The best shape of cluster for the spinless t–V model on the triangular lattice at n = 3/4

Spinless fermions move on an infinite two-dimensional lattice. The bond vectors, in the lattice basis, are (1,0), (0,1), (1,1). Each site has six bonds.

  H = Σ_bonds [−t T_ij + V n_i n_j],

with T_ij = c†_i c_j + h.c. and n_i = c†_i c_i. Here t = 1 and V = 1. There are n = 3/4 fermions per site, and e is the ground-state energy per site.

Which of these clusters of nine sites gives the highest lower bound on e? Sites are named by position, so 10 is the site at (1,0).
  (a) 01 02 03 11 12 14 20 21 32
  (b) 00 01 02 10 11 13 20 23 24
  (c) 01 02 10 11 12 21 23 31 33
  (d) 00 01 02 10 11 12 20 31 32
  (e) 00 01 02 03 10 11 13 21 22
  (f) 01 02 10 11 12 13 22 23 32
  (g) 00 01 02 03 11 12 13 22 23
  (h) 00 01 02 10 11 12 20 21 22
  (i) 00 01 02 10 11 12 21 22 23

Bounds are rounded outwards (lower ones down, upper ones up). Gaps come from the printed numbers.

Averaging a ground state over the lattice's symmetries keeps its energy and gives equivalent terms equal means. So if a cluster operator h has the same total coefficient, for each type of term, as one cell of H − μ Σ n_i, then e − 0.75μ = ⟨h⟩, which is at least the lowest level λ of h over all sectors of particle number. Each bound has its own best μ, and a cluster's means refer to a mixture of the lowest states of h with the right density. A cell has three bonds, so with the sites numbered as listed, equal weights are:
cluster | bonds | shape | weight of a bond | of a site
(a) | 12 14 15 23 25 36 45 48 78 89 | two triangles, five dangling sites | 3/10 | 1/9
(b) | 12 14 15 23 25 36 45 47 68 69 89 | three triangles, one dangling site | 3/11 | 1/9
(c) | 12 14 15 25 34 36 45 46 57 68 79 | three triangles, three dangling sites | 3/11 | 1/9
(d) | 12 14 15 23 25 26 36 45 47 56 78 89 | four triangles, three dangling sites | 1/4 | 1/9
(e) | 12 15 16 23 26 34 37 47 56 58 68 69 89 | five triangles | 3/13 | 1/9
(f) | 12 14 15 25 26 34 45 47 56 57 58 68 78 79 | six triangles, two dangling sites | 3/14 | 1/9
(g) | 12 15 23 25 26 34 36 37 47 56 58 67 68 69 79 89 | eight triangles | 3/16 | 1/9
(h) | 12 14 15 23 25 26 36 45 47 48 56 58 59 69 78 89 | eight triangles | 3/16 | 1/9
(i) | 12 14 15 23 25 26 36 45 47 56 57 58 68 69 78 89 | eight triangles | 3/16 | 1/9

Upper bounds come from trial states. Uncorrelated sites, filled at random, have energy 1.6875. A Hartree–Fock state in a doubled cell (densities that differ by up to 0.16 on equivalent sites) gives e ≤ 1.0464. Separate strips holding 8/9 of the bonds, in matrix-product states of bond dimension 50, give e ≤ 1.0785. A gap is the distance from a lower bound to 1.0464, relative to the energy 1.6875 − 1.0464 = 0.6411 gained over the uncorrelated sites.

Each bound is at its best μ. N lists the particle numbers in one optimal mixture, with uncertified probabilities.
cluster | equal weights | optimized weights | gap | N | seconds
(a) | 0.1093 | 0.7734 | 43% | 5 (0.06), 6 (0.13), 7 (0.81) | 0.5
(b) | 0.3723 | 0.7731 | 43% | 6 (0.25), 7 (0.75) | 0.6
(c) | 0.1651 | 0.8014 | 38% | 5 (0.01), 6 (0.35), 7 (0.52), 8 (0.12) | 0.7
(d) | 0.3719 | 0.8497 | 31% | 5 (0.036), 6 (0.238), 7 (0.653), 8 (0.070), others (0.003) | 0.6
(e) | 0.4271 | 0.8511 | 30% | 5 (0.015), 6 (0.270), 7 (0.660), 8 (0.054), others (0.001) | 0.5
(f) | 0.2753 | 0.8980 | 23% | 5 (0.11), 6 (0.07), 7 (0.78), 8 (0.04) | 0.5
(g) | 0.5561 | 0.9057 | 22% | 6 (0.25), 7 (0.75) | 0.5
(h) | 0.5580 | 0.9083 | 22% | 5 (0.073), 6 (0.104), 7 (0.823) | 0.3
(i) | 0.4911 | 0.9067 | 22% | 6 (0.25), 7 (0.75) | 0.5

Cluster (h) is best either way. Reweighting helps (a) most, by 0.6641.

The weights of (b), at μ = 7.64, round to
  h = −0.95(T_12 + T_25)/2 − 0.94(T_14 + T_45)/2 − 0.93 T_15 − 0.09 T_23 − 0.09 T_47 + 1.28(n_1 n_2 + n_2 n_5)/2 + 1.25(n_1 n_4 + n_4 n_5)/2 + 0.25 n_1 n_5 + 0.1 n_2 n_3 + 0.04 n_3 n_6 + 0.08 n_4 n_7 − 4.29(n_1 + n_5)/2 − 1.57 n_2 − 0.14 n_3 − 1.51 n_4 − 0.04 n_6 − 0.09 n_7.
With 0, 1, 2, … fermions the lowest levels are about 0.00, −3.53, −4.59, −4.924, −4.962, −4.962, −4.962, −4.960, −4.956, −4.64. The proved minimum gives e ≥ −4.9624 + 7.64 × 0.75 = 0.7676. A separate certificate, not shown, has less rounded coefficients, and its own minimum over all particle numbers gives 0.7731.

The weights of (i), at μ = 7.23, round to
  h = −0.24(T_12 + T_78)/2 − 0.26(T_14 + T_47)/2 − 0.43(T_15 + T_57)/2 − 0.2(T_23 + T_89)/2 − 0.55(T_25 + T_58)/2 − 0.57(T_26 + T_68)/2 − 0.21(T_36 + T_69)/2 − 0.2 T_45 − 0.34 T_56 + 0.11(n_1 n_2 + n_7 n_8)/2 + 0.04(n_1 n_4 + n_4 n_7)/2 + 0.69(n_1 n_5 + n_5 n_7)/2 + 0.03(n_2 n_3 + n_8 n_9)/2 + 0.81(n_2 n_5 + n_5 n_8)/2 + 0.29(n_2 n_6 + n_6 n_8)/2 + 0.18(n_3 n_6 + n_6 n_9)/2 + 0.38 n_4 n_5 + 0.47 n_5 n_6 − 0.99(n_1 + n_7)/2 − 1.64(n_2 + n_8)/2 − 0.27(n_3 + n_9)/2 − 0.5 n_4 − 2.6 n_5 − 1.23 n_6.
The levels are about 0.00, −2.86, −3.77, −4.21, −4.41, −4.508, −4.517, −4.517, −4.505, −4.23. The proved minimum gives e ≥ −4.5168 + 7.23 × 0.75 = 0.9057. A separate certificate with less rounded coefficients gives 0.9067.

For (h), at μ = 7.17, h is the sum over rows of the coefficient times the average of the operators.
operators | equal share | mean at equal shares (uncertified) | optimized coefficient, rounded
T_ij, total −3:
  T_12, T_14, T_69, T_89 | 1/4 | 0.24 | −0.54
  T_15, T_59 | 1/8 | 0.15 | −0.44
  T_23, T_36, T_47, T_78 | 1/4 | 0.05 | −0.44
  T_25, T_45, T_56, T_58 | 1/4 | 0.41 | −1.06
  T_26, T_48 | 1/8 | 0.41 | −0.52
n_i n_j, total 3:
  n_1 n_2, n_1 n_4, n_6 n_9, n_8 n_9 | 1/4 | 0.59 | 0.26
  n_1 n_5, n_5 n_9 | 1/8 | 0.23 | 0.85
  n_2 n_3, n_3 n_6, n_4 n_7, n_7 n_8 | 1/4 | 0.67 | 0.11
  n_2 n_5, n_4 n_5, n_5 n_6, n_5 n_8 | 1/4 | 0.14 | 1.61
  n_2 n_6, n_4 n_8 | 1/8 | 0.42 | 0.17
n_i, total −7.17:
  n_1, n_9 | 2/9 | 0.89 | −1.24
  n_2, n_4, n_6, n_8 | 4/9 | 0.68 | −3.09
  n_3, n_7 | 2/9 | 0.99 | −0.17
  n_5 | 1/9 | 0.27 | −2.67
The levels are about 0.00, −2.88, −3.60, −4.11, −4.41, −4.467, −4.470, −4.469, −4.463, −4.17. The proved minimum gives e ≥ −4.4703 + 7.17 × 0.75 = 0.9072. A separate certificate with less rounded coefficients gives 0.9083. Equal weights let ⟨n_3⟩ exceed ⟨n_5⟩ by 0.72, and the optimum brings both to about 0.75.

The gap 0.1381 of (h) splits among the terms of H by the difference of their uncertified means:
term | coefficient per site | mean in the bound | in the best trial state | part of the gap
T_ij | −3 | 0.239 | 0.200 | 0.117
n_i n_j | 3 | 0.542 | 0.549 | 0.021

Two shapes can share H, each adding its own λ. Pairing (h) with (a), (b), (c), (d), (e), (f), (g) or (i) gains nothing at this precision.

Result: 0.9083 ≤ e ≤ 1.0464, a gap of 22%. The lower bound comes from the separate certificate for cluster (h).

With V tripled, the optimized bounds become (a) 3.7953, (b) 3.7948, (c) 3.8286, (d) 3.9043, (e) 3.8945, (f) 3.9911, (g) 4.0145, (h) 4.0130 and (i) 4.0196, so now (i) is best.